One- and two-photon Jaynes–Cummings model with a Stark term and a Kerr term: lowest level of a sector

A doublet (σz = ±1, σ₊ = σ₋† = |↑⟩⟨↓|) couples to an untruncated oscillator a. In units of a's quantum,
H = a†a + σz − 0.25σz a†a + 0.1a†²a² + 0.3(a²σ₊ + a†²σ₋) + 0.4(aσ₊ + a†σ₋).
Enclose the lowest energy E among the states that H connects to |1,↓⟩ (one quantum).

Bounds are rounded outwards (lower ones down, upper ones up). Gaps, misses and percentage errors come from the printed numbers.

a²σ₊ annihilates |1,↓⟩, and aσ₊ and a†²σ₋ alternately generate |1,↓⟩, |0,↑⟩, |2,↓⟩, |1,↑⟩, |3,↓⟩, …. In this chain d(n) = ⟨n|H|n⟩ and β(n) = ⟨n−1|H|n⟩², counting sites from 0.
|j+1,↓⟩: d(2j) = (j+1) − 1 + 0.25(j+1) + 0.1j(j+1) = 0.1j² + 1.35j + 0.25, β(2j) = 0.09j(j+1).
|j,↑⟩: d(2j+1) = j + 1 − 0.25j + 0.1j(j−1) = 0.1j² + 0.65j + 1, β(2j+1) = 0.16(j+1).
Thus d = 0.25, 1, 1.7, 1.75, 3.35, 2.7, 5.2, 3.85, … and β = 0, 0.16, 0.18, 0.32, 0.54, 0.48, 1.08, 0.64, ….

For any weight q > 0, a link can lower the energy by at most qψ(n)² + (β/q)ψ(n−1)², by a completed square. So H ≥ diag R, with R(n) = d(n) − q(n) − β(n+1)/q(n+1) and q(0) = 0. The weights q(2j) = 0.4(j+1) and q(2j+1) = 0.64(j+1) give, for n ≥ 1,
R(2j) = 0.1j² + 1.35j + 0.25 − 0.4(j+1) − 0.25 = 0.1j² + 0.95j − 0.4,
R(2j+1) = 0.1j² + 0.65j + 1 − 0.64(j+1) − 0.225(j+1) = 0.1j² − 0.215j + 0.135.
So R = 0, 0.135, 0.65, 0.02, 1.9, … and E ≥ R(0) = 0.

Now keep sites 0 to 4 exact. For the tail, q(2j) = j+1 and q(2j+1) = 0.64(j+1) give, for n ≥ 1,
R(2j) = 0.1j² + 1.35j + 0.25 − (j+1) − 0.25 = 0.1j² + 0.35j − 1,
R(2j+1) = 0.1j² + 0.65j + 1 − 0.64(j+1) − 0.09(j+1) = 0.1j² − 0.08j + 0.27.
Beyond site 4, R(n) ≥ R(5) = 0.51 ≥ x = 0.0547, so there the pivots of H − x, eliminated inwards by p(n) = d(n) − x − β(n+1)/p(n+1), are at least q(n). From q(5) = 1.92, rounding down:
p(4): 3.2953 − 0.48/1.92 → 3.0453
p(3): 1.6953 − 0.54/3.0453 → 1.5179
p(2): 1.6453 − 0.32/1.5179 → 1.4344
p(1): 0.9453 − 0.18/1.4344 → 0.8198
p(0): 0.1953 − 0.16/0.8198 → 0.0001
All are positive, so E ≥ 0.0547. The state ψ = (100, −49, 14, −5, 1) has Σψ² = 12623 and Σdψ² = 2500 + 2401 + 333.2 + 43.75 + 3.35 = 5281.3, and the links subtract 2(4900√0.16 + 686√0.18 + 70√0.32 + 5√0.54) ≥ 4588.6, so ⟨H⟩ ≤ (5281.3 − 4588.6)/12623 ≤ 0.0549.

The coupling lowers the level by S = d(0) − E ≈ 0.195. Each row is a separate certificate, whose pivots keep more digits than the worked ones.
last site kept | lower (pivots) | upper (chain cut there) | gap/S | time
1 | −0.55 (tail) | 0.08 | 3.2 | 3 ms
2 | 0.0541 | 0.0579 | 0.019 | 3 ms
3 | 0.05480 | 0.05517 | 0.0019 | 3 ms
4 | 0.054807 | 0.054838 | 1.6e-4 | 3 ms
6 | 0.05481398 | 0.05481410 | 6.2e-7 | 4 ms
7 | 0.0548140103 | 0.0548140185 | 4.2e-8 | 4 ms
(tail): set by the least R further out.

The bound 0 misses by 28% of S, of which 67% is ⟨R⟩ − R(0) and 33% the dropped squares. Uncertified, ⟨a†a⟩ ≈ 0.828 and ⟨σz⟩ ≈ −0.618.

Second-order perturbation theory about site 0 gives 0.25 − 0.16/0.75 ≈ 0.0367, which is too low by 9.3% of S. Fourth order adds (0.16/0.75²)(0.16/0.75 − 0.18/1.45) ≈ 0.0254, and the sum, 0.0621, is too high by 3.7% of S.

With the couplings scaled by λ, new round weights, and the miss and S taken from each row's upper bound:
λ | bound from the least R | E | its miss/S
0.25 | 0.23400 | [0.23676, 0.23677] | 21%
0.5 | 0.1875 | [0.1981, 0.1982] | 21%
1.5 | −0.313 | [−0.164, −0.163] | 36%
2 | −0.800 | [−0.459, −0.458] | 48%
3 | −2.425 | [−1.434, −1.433] | 59%